The magnetization curve of the spin-(½, 1, ½) Heisenberg ladder with decorated rungs

Each cell n ∈ ℤ has spins aₙ, bₙ and cₙ of lengths ½, 1 and ½ (ħ = 1), and

H = H₀ − h Sᶻ_total, with H₀ = Σₙ [aₙ·aₙ₊₁ + cₙ·cₙ₊₁ + aₙ·bₙ + bₙ·cₙ].

Bound M, the ground state's Sᶻ per cell, for h ≥ 0.

Bounds on energies, M and h are rounded outwards (lower ones down, upper ones up). Widths come from the printed bounds.

Let e(h) be the ground-state energy per cell. At h = 0.6, the translates of

K = a₂·a₃ + c₁·c₂ + a₂·b₂ + b₂·c₂ − 0.75 aᶻ₂ + 0.15 aᶻ₃ − 0.6 bᶻ₂ − 0.6 cᶻ₂

add up to H. The lowest sectors of K begin at −2.469 for total Sᶻ = −1 (11 states), −2.599 for 0 (14), −2.592 for 1 (11) and −1.470 for 2 (5). So e(0.6) ≥ −2.599.

Below, L ≤ e comes in the same way from clusters of up to ten spins, with optimized weights. These are separate certificates, which are not printed, and L(0.6) = −2.323 improves on the bound from K. A matrix-product state with ⟨H₀⟩ ≤ ε and magnetization m (both rounded safely) gives e ≤ U = ε − hm, rounded up. Reversing all spins shows that M ≥ 0 for h > 0. A ground state at h is a trial state at h′, so (h′ − h)M ≤ U(h) − L(h′), and the best h′ on each side gives the last column. A cluster certificate proves M = 2 for h > 3.415.

h | ε | m | U | L | proved M
0 | −2.2134 | 0 | −2.2134 | −2.253 | within ±0.18
0.3 | −2.2134 | 0 | −2.2134 | −2.265 | 0 to 0.37
0.6 | −2.08 | 0.298 | −2.2588 | −2.323 | 0.009 to 0.65
0.9 | −1.9158 | 0.5189 | −2.3828 | −2.459 | 0.19 to 0.85
1.2 | −1.7227 | 0.7032 | −2.5665 | −2.646 | 0.40 to 1.01
1.5 | −1.4943 | 0.8727 | −2.8033 | −2.888 | 0.57 to 1.16
1.8 | −1.288 | 1 | −3.088 | −3.168 | 0.73 to 1.26
2.1 | −1.0387 | 1.1271 | −3.4056 | −3.495 | 0.86 to 1.38
2.4 | −0.7417 | 1.259 | −3.7633 | −3.84 | 0.99 to 1.49
2.7 | −0.3785 | 1.4013 | −4.162 | −4.233 | 1.11 to 1.62
3 | 0.1177 | 1.575 | −4.6073 | −4.656 | 1.27 to 1.76
3.3 | 0.8701 | 1.8132 | −5.1134 | −5.134 | 1.52 to 1.96
3.6 | 1.5 | 2 | −5.7 | −5.7 | 2

The trial states stay at m ≈ 0 from h = 0 to 0.3, but with U − L up to 0.0516 there, M is held only loosely. The trial state at h = 0 has, averaged over n, ⟨aₙ·aₙ₊₁⟩ = −0.214, ⟨cₙ·cₙ₊₁⟩ = −0.214, ⟨aₙ·bₙ⟩ = −0.892 and ⟨bₙ·cₙ⟩ = −0.892.

At h = 0.3, the rows 0 and 0.6 give (−2.253 + 2.2134)/0.3 ≤ M ≤ (−2.2134 + 2.323)/0.3. That interval depends on the cluster (a run of sites in the order a₁, b₁, c₁, a₂, …) as follows. The row c₁…a₃ beats the −2.599 of K on the same cluster, because K has simple weights in place of the optimal ones.

best of up to three clusters of each length, by the sum of both L | L(0) | L(0.6) | M(0.3) | width, as a part of saturation | time
c₁…a₃ | −2.452 | −2.587 | 0 to 1.25 | 63% | 0.06 s
a₁…c₂ | −2.452 | −2.533 | 0 to 1.07 | 54% | 0.08 s
a₁…a₃ | −2.349 | −2.435 | 0 to 0.74 | 37% | 0.3 s
c₁…a₄ | −2.296 | −2.365 | 0 to 0.51 | 26% | 0.7 s
a₁…c₃ | −2.265 | −2.341 | 0 to 0.43 | 22% | 1 s
first table (up to 10 spins) | −2.253 | −2.323 | 0 to 0.37 | 19% | 2 s

The rounded table can't prove an exactly flat plateau, but it limits how wide one can be. A state of magnetization M has ⟨H₀⟩ ≥ L + hM for every row of the first table. To be a ground state it must lie at or below every trial energy, which is possible only between the fields listed here for chosen values of M.

M | ⟨H₀⟩ ≥ | lowest h | highest h
0 | −2.253 | 0 | (−2.08 + 2.253)/0.298 ≤ 0.59
1 | −1.368 | (−1.368 + 1.7227)/(1 − 0.7032) ≥ 1.19 | (−0.7417 + 1.368)/(1.259 − 1) ≤ 2.42